Counting the vibrational levels of ¹⁴N–⁸⁴Kr

Let ρ = r/(3.9 Å) > 0 be the scaled separation in ¹⁴N–⁸⁴Kr, and u = 1/ρ. Without rotation, in cm⁻¹,

H = −B d²/dρ² + V, B = 0.09236, V = −18.1u⁶ − 253.4u⁸ + 200.1u¹⁰.

B belongs to the reduced mass 12 daltons. V was fitted to counterpoise-corrected CCSD(T) energies in a diffuse triple-zeta basis from 3.4 to 8.0 Å (rms error 0.8% of the depth), so its coefficients are not the true long-range constants. The rounded numbers define H, whose continuum starts at 0.

Bound the number N of negative eigenvalues, and the scattering length of this model. All claims are about this model, not about experiment.

Bounds on the scattering length, and figures marked "at least" or "at most", are rounded outwards (lower ones down, upper ones up).

The substitution ψ(ρ) = ρφ(u) turns ⟨H⟩/B into ∫(φ′² + qφ²)du, where bound states have φ(0) = 0, and

q = V/(Bu⁴) ≈ −196u² − 2744u⁴ + 2167u⁶.

The long tail is now a finite well, since q ≥ 0 beyond u ≈ 1.15506. Bargmann's bound is the integral of u|q| over that well, about 87.21 + 1085.93 − 858.05 = 315.09, so N ≤ 315.

The curve Au¹⁰ − Cu⁶ is solvable at zero energy, by u·exp(−√(A/B)u⁴/4) times Laguerre polynomials, and gains a level each time C/√(AB) passes 5, 13, 21, …. It lies under V for A = 73 and C = 144.5, as 126.4 − 253.4u² + 127.1u⁴ ≥ 0. Then C/√(AB) = 55.65, so N ≤ 7.

By Sturm's oscillation theorem, N is the number of nodes of the solution of φ″ = qφ that decays into the repulsive wall; it need not vanish at u = 0. Enclose q between staircases and integrate from a point beyond which q ≥ 0. The higher staircase, started with φ = 0, raises H and can only lose nodes. The lower one, started with φ′ = 0, can only gain them. On 6 steps of 0.2, with the phase 0.2√(−q) of each step in units of π:

u | q at most | phase | nodes so far | q at least | phase | nodes so far
1.2 to 1 | 498 | – | 0 | −774 | 1.77 | 2
1 to 0.8 | −681 | 1.66 | 1 | −821 | 1.82 | 4
0.8 to 0.6 | −325 | 1.15 | 3 | −682 | 1.66 | 5
0.6 to 0.4 | −92 | 0.61 | 3 | −326 | 1.15 | 6
0.4 to 0.2 | −12 | 0.22 | 4 | −93 | 0.61 | 7
0.2 to 0 | 0 | – | 4 | −13 | 0.23 | 7

These staircases give 4 ≤ N ≤ 7. Once the two counts agree, no level crosses zero between the staircases, and the scattering length −3.9φ′(0)/φ(0) Å lies between theirs. Starting from u = 1.4:

steps | N | scattering length (Å) | time
16 | 5 to 6 | no bound | 20 ms
64 | 5 to 6 | no bound | 70 ms
256 | 5 to 6 | no bound | 10 ms
1024 | 5 to 6 | no bound | 50 ms
4096 | 5 to 6 | no bound | 200 ms
16384 | 5 to 6 | no bound | 800 ms
65536 | 6 | [2743, 5349] | 3.4 s

So ¹⁴N–⁸⁴Kr has exactly 6 vibrational levels in this model. Bargmann's integral is 52.5 times that, and the solvable curve has 1 too many. The semiclassical count, the integer part of ∫√(−q)du/π + 3/8 = 5.991, is wrong. Gribakin and Flambaum's estimate of the length is 6.97479(1 − tan 5.4911660π) = −244 Å, which is too low by at least 2900 Å. Some other isotopes, with 65536 steps:

pair | B | semiclassical | N | scattering length (Å)
¹⁴N–⁸²Kr | 0.09267 | 5.98 | 5 | [−238, −227]
¹⁴N–⁸⁶Kr | 0.09205 | 6.00 | 6 | [216.7, 224.9]
¹⁵N–⁸²Kr | 0.08741 | 6.15 | 6 | [21.311, 21.348]
¹⁵N–⁸⁶Kr | 0.08679 | 6.17 | 6 | [19.608, 19.637]

Gaps and ratios use the printed bounds unless stated. Intermediate decimals and uncertified values are each rounded from full precision.